Combining N-representability conditions on a budget: the valence electrons of LiSi⁻ at 2.24 Å

LiSi⁻, with its nuclei 2.24 Å apart along z. We keep 6 electrons in 8 delocalized ROHF/cc-pVDZ orbitals of the quintet, named by their main parts, and freeze the other 12. Filled in the mean field: 1 = σ(Li–Si). Half filled: 2 = pz(Si) − sp(Li), 3 = πx(Li–Si), 4 = πy(Li–Si), 5 = pz(Si) + sp(Li). Empty: 6 = πx*(Li–Si), 7 = πy*(Li–Si), 8 = σ*(Li–Si).

H = Σ h_pq E_pq + ½ Σ (pq|rs)(E_pq E_rs − δ_qr E_ps), where E_pq = a_p†a_q + b_p†b_q, and a and b annihilate up and down electrons. Our bounds are for this finite model, defined by these rounded integrals, with h_pq = h_qp, (pq|rs) = (qp|rs) = (rs|pq) and all others zero. Repulsion integrals under 8 were replaced by their mean field. All energies are in millihartree.
h11 = −1821, h22 = −1381, h33 = −1408, h44 = −1408, h55 = −793, h66 = −848, h77 = −848, h88 = −916, h12 = 16, h15 = 58, h18 = 187, h25 = −262, h28 = 16, h36 = 170, h47 = 170, h58 = −124
(11|11) = 397, (11|22) = 325, (11|33) = 337, (11|44) = 337, (11|55) = 169, (11|66) = 201, (11|77) = 201, (11|88) = 247, (22|22) = 299, (22|33) = 278, (22|44) = 278, (22|55) = 172, (22|66) = 193, (22|77) = 193, (22|88) = 220, (33|33) = 322, (33|44) = 287, (33|55) = 157, (33|66) = 194, (33|77) = 183, (33|88) = 224, (44|44) = 322, (44|55) = 157, (44|66) = 183, (44|77) = 194, (44|88) = 224, (55|55) = 203, (55|66) = 184, (55|77) = 184, (55|88) = 167, (66|66) = 207, (66|77) = 187, (66|88) = 185, (77|77) = 207, (77|88) = 185, (88|88) = 201
(12|12) = 68, (13|13) = 69, (14|14) = 69, (15|15) = 13, (16|16) = 11, (17|17) = 11, (18|18) = 29, (23|23) = 18, (24|24) = 18, (25|25) = 36, (26|26) = 14, (27|27) = 14, (28|28) = 15, (34|34) = 17, (36|36) = 27, (38|38) = 13, (47|47) = 27, (48|48) = 13, (56|56) = 24, (57|57) = 24, (58|58) = 15, (67|67) = 10, (68|68) = 17, (78|78) = 17
(11|15) = −19, (11|18) = −64, (11|25) = 76, (11|36) = −58, (11|47) = −58, (11|58) = 33, (22|15) = −8, (22|18) = −34, (22|25) = 60, (22|36) = −35, (22|47) = −35, (22|58) = 23, (33|15) = −12, (33|18) = −43, (33|25) = 57, (33|36) = −50, (33|47) = −42, (33|58) = 27, (44|15) = −12, (44|18) = −43, (44|25) = 57, (44|36) = −42, (44|47) = −50, (44|58) = 27, (55|12) = −19, (55|15) = −8, (55|25) = −13, (55|58) = −15, (66|12) = −21, (66|15) = −9, (66|18) = −8, (66|28) = −16, (77|12) = −21, (77|15) = −9, (77|18) = −8, (77|28) = −16, (88|12) = −25, (88|15) = −15, (88|18) = −22, (88|25) = 24, (88|36) = −12, (88|47) = −12, (88|58) = 13
(12|15) = 28, (12|25) = 10, (12|28) = 9, (12|36) = −18, (12|47) = −18, (13|16) = −21, (13|26) = −17, (13|68) = 21, (14|17) = −21, (14|27) = −17, (14|78) = 21, (15|18) = 8, (18|25) = −17, (18|28) = −9, (18|36) = 19, (18|47) = 19, (18|58) = −8, (25|28) = 8, (25|36) = −22, (25|47) = −22, (25|58) = 17, (26|56) = −13, (26|68) = −12, (27|57) = −13, (27|78) = −12, (28|36) = −10, (28|47) = −10, (36|47) = 21, (36|58) = −8, (47|58) = −8, (56|68) = 10, (57|78) = 10

What is the best lower bound on the energy E of the lowest quintet that we can find, if the conditions that we add to P, Q and G may cost 8000 in all? The variational 2-RDM (two-electron reduced density matrix) lower bound, or bootstrap, is a semidefinite program. Its unknowns are the one- and two-body moments (expectation values), and it minimizes ⟨H⟩ under conditions that the true state meets. The moments that it finds, the minimizer, need not be those of any state. They can be taken real, and averaged over spin rotations and the changes of orbitals' signs that leave H unchanged. For an open shell, averaging over rotations makes the program smaller but the bound weaker. We start with the sum rules ⟨N⟩ = 6, ⟨E_pq N⟩ = 6⟨E_pq⟩ and ⟨S²⟩ = 6, and with ⟨O†O⟩ ≥ 0 for every O that removes two electrons (the P condition), adds two (Q) or moves one (G).

For orbital 1, say, α1 = a1†a1, β1 = b1†b1, α1′ = 1 − α1, n1 = E11, m1 = 2 − n1, q1 = n1 − 1, S1 is its spin, and z1 and s1 project on zero and single occupation. A configuration lists the number of electrons in each orbital. The upper bound comes from a truncated configuration-interaction (CI) trial state, here CISD (up to two electrons moved from 21111000), at −4887.280. Its main configurations, with their weights rounded down, are 21111000 98.0%, 21001110 0.22%, 21011100 0.20%, 21101010 0.20%, 12011100 0.14%, 12101010 0.14%. We build several such states with the help of full CI, which is affordable here, and pick one with a small error. Full CI also guides the search, by showing how much is left to gain. Numbers are computed in floating point unless they are called proved. Proved bounds are rounded outwards. Unproved energies and gains can be off by 1 in their last digit, as we round them so that they add up. Working uses the printed numbers, an expectation value given without working uses the unrounded moments, and a 0 may be a small number rounded.

P, Q and G give −4895.714, which leaves a gap of 8.434. We show a few of the moments, rounded, in units of 10⁻⁴. We mostly pick ones that differ a lot from the trial state's, or that a test below depends on.
moment | meaning | trial state | minimizer
m1 | holes in σ(Li–Si) | 144 | 365
q5 | excess electrons in orbital 5 | −12 | −159
s4 | πy(Li–Si) singly occupied | 9900 | 9919
z1 | σ(Li–Si) empty | 28 | 144
m1q3 | holes in σ(Li–Si) times excess electrons in πx(Li–Si) | 3 | 55
E41² | a pair from σ(Li–Si) to πy(Li–Si) | −26 | −107
E73E64 | electrons from πx(Li–Si) to πy*(Li–Si) and from πy(Li–Si) to πx*(Li–Si) | 470 | 1030
Against the trial state, the minimizer changes the terms of H that move no electrons by +12.02. Among the others, it saves most on moving two electrons from πx(Li–Si) and πy(Li–Si) to πx*(Li–Si) and πy*(Li–Si) (−2.34), then two electrons from σ(Li–Si) to πx(Li–Si) and πx*(Li–Si) (−1.56), then two electrons from σ(Li–Si) to πy(Li–Si) and πy*(Li–Si) (−1.56).

Erdahl's T1 condition is ⟨O†O + OO†⟩ ≥ 0 for any sum O of products of three annihilators. The three-body terms cancel. T2 is like T1, but for products of a creator followed by two annihilators. The negative eigenvalues of the whole T1 matrix, over spin orbitals, add up to −2013 in those units, with most weight on products of the orbitals 134 (7%), 133 (7%), 144 (7%) and 122 (4%). Those of T2 add up to −9950, led by 1†12 (2%), 6†33 (2%), 7†44 (2%) and 1†13 (2%).

To find the numbered tests, we scan thousands of simple inequalities at the minimizer, and pick a few that it breaks, favouring short ones with a large estimated gain.

(1) An orbital that is empty or doubly occupied acts as a spin ½ (Anderson's pseudospin), which adding a pair flips. W = ¼[(n1 − 1)(n4 − 1) + (E14² + E41²)] is a product of the pseudospins of σ(Li–Si) and πy(Li–Si). It is ¼ or −¾ if neither is singly occupied, and otherwise 0. So W ≥ −¾(1 − s4).
⟨¾(1 − s4) + W⟩ = ⟨¾ + ¼ q4 − ¾ s4 − ¼ m1q4 + ½ E41²⟩ = 7500 + ¼(−75) − ¾(9919) − ¼(55) + ½(−107) = −25.25, which is impossible. The trial state gives 47.

(2) The spin of πy(Li–Si) can couple to σ(Li–Si) only while that holds one electron, and S1·S4 is −¾ in a singlet and ¼ in a triplet. So S1·S4 ≤ ¼ s1.
⟨¼ s1 − S1·S4⟩ = ¼(76) − 42 = −23, which is impossible. The trial state gives 13.4.

(3) X = α3 + β3 − β1′ takes integer values, so X(X − 1) ≥ 0.
⟨½X(X − 1)⟩ = ⟨β1′ − β1′α3 − β1′β3 + α3β3⟩ = 183 − 119 − 91 + 3 = −24, which is impossible. The trial state gives 20.2.

(4) The spin of πx(Li–Si) can couple to σ(Li–Si) only while that holds one electron. So S1·S3 ≤ ¼ s1.
⟨¼ s1 − S1·S3⟩ = ¼(76) − 42 = −23, which is impossible. The trial state gives 13.4.

Braces limit O to some orbitals. Three sets in braces give the orbitals for each of O's three factors. Doublet or quartet limits O to that spin. We can ask that a few orbitals have a positive reduced density matrix, with only the electron numbers and spins that the other orbitals can complete. Its higher moments are new unknowns, shared with any other condition on those orbitals.
A condition's cost is its number of Lagrange multipliers: one for an equation or inequality, and r(r + 1)/2 for each spin block with r rows, which makes 6304 for P, Q and G. Its least eigenvalue is that of its matrix at the current minimizer, in the moments' units, with a row for each distinct product of operators. Its gain is the rise in the bound when we add it and solve again. A density matrix has a row for each allowed state. Higher moments are chosen to make the least eigenvalue as large as possible, even where kept conditions share them.
These are the candidates, each tried on its own. Some come from the tests. The others are of types drawn at random, with any orbitals picked from many choices for a large estimated gain, at this minimizer or at the one with another candidate added.
condition | cost | least eigenvalue | gain
(a) (3) for every choice of orbitals | 56 | – | 0.078
(b) (2) for every choice of orbitals | 56 | – | 0.195
(c) density matrices of {1,2,4,5} and {1,2,5,8} | 874 | −3.5 | 2.282
(d) T2 on {1,2,3,6} | 2380 | −119 | 1.230
(e) T1 on {1,2,3,4}{1,2,3,4}{2,3,4,6,7,8} | 2599 | −86 | 2.024
(f) T1 on {1,2}{1,4,5,7,8}{2,3,4,5,6,8} | 4250 | −67 | 1.812
(g) T1 on {1,2,3,4,8}{1,2,3,4,8}{2,3,4,6,7,8} | 4560 | −120 | 2.987
(h) doublet T2 on {1,2,3,7}†{1,2,3,4,6}{1,2,3,4,6} | 5050 | −97 | 1.827

Do the gains add? We try some pairs.
conditions | cost | sum of their gains | gain together
(a) and (d) | 2436 | 1.308 | 1.259
(a) and (e) | 2655 | 2.102 | 2.024
(a) and (g) | 4616 | 3.065 | 2.987
(b) and (c) | 930 | 2.477 | 2.294
(b) and (d) | 2436 | 1.425 | 1.241
(b) and (f) | 4306 | 2.007 | 1.908
(b) and (h) | 5106 | 2.022 | 1.827
(c) and (d) | 3254 | 3.512 | 3.101
(c) and (e) | 3473 | 4.306 | 3.978
(d) and (e) | 4979 | 3.254 | 2.631
(d) and (h) | 7430 | 3.057 | 2.037
(e) and (g) | 7159 | 5.011 | 2.987
Of these pairs, (e) and (g) overlap most, by 2.024. No pair gains much more than its parts.

These are all the combinations that fit the budget and leave no room for another candidate.
conditions | cost | sum of their gains | gain together
(a), (b), (c), (d) and (e) | 5965 | 5.809 | 4.181
(a), (b), (c), (d) and (f) | 7616 | 5.597 | 3.836
(a), (b), (c), (d) and (g) | 7926 | 6.772 | 4.898
(a), (b), (c), (e) and (f) | 7835 | 6.391 | 4.186
(a), (b), (c) and (h) | 6036 | 4.382 | 3.390
(a), (b), (d) and (h) | 7542 | 3.330 | 2.037
(a), (b), (e) and (g) | 7271 | 5.284 | 3.186
(a), (b), (e) and (h) | 7761 | 4.124 | 2.664
We keep (a), (b), (c), (d) and (g). Adding up the separate gains would have made the same choice.

The gap is now 3.536. What is still wrong with the minimizer?
moment | meaning | trial state | minimizer
m1 | holes in σ(Li–Si) | 144 | 246
s5 | orbital 5 singly occupied | 9985 | 9926
S1·S3 | spin correlation of σ(Li–Si) and πx(Li–Si) | 9 | 21
S3·S8 | spin correlation of πx(Li–Si) and σ*(Li–Si) | 4 | 16
E63E74 | electrons from πx(Li–Si) to πx*(Li–Si) and from πy(Li–Si) to πy*(Li–Si) | −470 | −845
Against the trial state, the minimizer changes the terms of H that move no electrons by +6.05. Among the others, it saves most on moving two electrons from πx(Li–Si) and πy(Li–Si) to πx*(Li–Si) and πy*(Li–Si) (−1.58), then an electron from orbital 2 to orbital 5 (−0.68), then two electrons from σ(Li–Si) and orbital 2 to πy(Li–Si) and πy*(Li–Si) (−0.66).

The negative eigenvalues of T1 add up to −247, led by 135 (7%), 117 (6%), 447 (5%) and 116 (5%). Those of T2 add up to −2468, led by 7†34 (2%), 6†34 (2%), 6†33 (2%) and 7†47 (1%).

(5) Let T = S1 + S5 + S8, the spin of σ(Li–Si), orbital 5 and σ*(Li–Si), and R = S − T. They must couple to spin 2, so T·S = ½(S² + T² − R²) is 0 if T² = 0, and otherwise has these ranges: T² = ¾, −1 to 3/2; T² = 2, −2 to 3; T² = 15/4, −3 to 9/2. So 3 + 6 T² − 5 T·S ≥ 0.
⟨T²⟩ = ⟨¾ s1 + ¾ s5 + ¾ s8 + 2 S1·S5 + 2 S1·S8 + 2 S5·S8⟩ = ¾(125) + ¾(9926) + ¾(85) + 2(22) + 2(−17) + 2(−1) = 7610
⟨T·R⟩ = ⟨S1·S2 + S1·S3 + S1·S4 + S1·S6 + S1·S7 + S2·S5 + S3·S5 + S4·S5 + S5·S6 + S5·S7 + S2·S8 + S3·S8 + S4·S8 + S6·S8 + S7·S8⟩ = 4 + 21 + 17 + 16 + 17 + 2462 + 2472 + 2465 + 24 + 23 + 1 + 16 + 15 + 7 + 6 = 7566
With T·S = T² + T·R, ⟨3 + 6 T² − 5 T·S⟩ = ⟨3 + T² − 5 T·R⟩ = 30000 + 7610 − 5(7566) = −220, which is impossible. The trial state gives 17.2.

(6) While orbital 5 holds one electron, the other orbitals have spin 3/2 or 5/2, to make 2 in all. Then S5·S = ½(S² + S5² − (S − S5)²) is 3/2 or −1. So S5·S ≤ (3/2) s5.
⟨S5·S⟩ = ⟨¾ s5 + S1·S5 + S2·S5 + S3·S5 + S4·S5 + S5·S6 + S5·S7 + S5·S8⟩ = ¾(9926) + 22 + 2462 + 2472 + 2465 + 24 + 23 + (−1) = 14911.5
⟨(3/2) s5 − S5·S⟩ = (3/2)(9926) − 14911.5 = −22.5, which is impossible. The trial state gives 0.

T2′ extends T2 by letting each of its two squares add its own single annihilators, on any of the same orbitals, to O.
Leaving out each addition in turn would lose 0.000, 0.000, 1.377, 0.090 and 1.792. So (3) for every choice of orbitals, for one, could now be dropped. For comparison, P, Q and G would leave 3.908 with all of T1 at a cost of 15792, or 0.718 with all of T2′ at a cost of 164856.

For the member of the multiplet with Sz = S, which S₊ annihilates, instead of the average over rotations, P, Q and G alone would cost 18200 and leave an energy gap of 0.566.

For the conditions that we kept, the Lagrange multipliers write H as a constant plus terms with nonnegative expectation values (a sum-of-squares certificate, too long to print). Rounding them and the trial state, checking in exact arithmetic and rounding the result outwards proves −4890.817 ≤ E ≤ −4887.280.
Evaluating the certificate in the trial state shows where the remaining gap is, rounded so as to add up: 0.279 in P, 0.252 in Q, 1.650 in G, 0.228 in the density matrices of {1,2,4,5} and {1,2,5,8}, 0.163 in T2 on {1,2,3,6} and 0.964 in T1 on {1,2,3,4,8}{1,2,3,4,8}{2,3,4,6,7,8}. The other conditions have under 0.001 each. Full CI gives −4887.600, so 0.320 of the gap is the trial state's own error.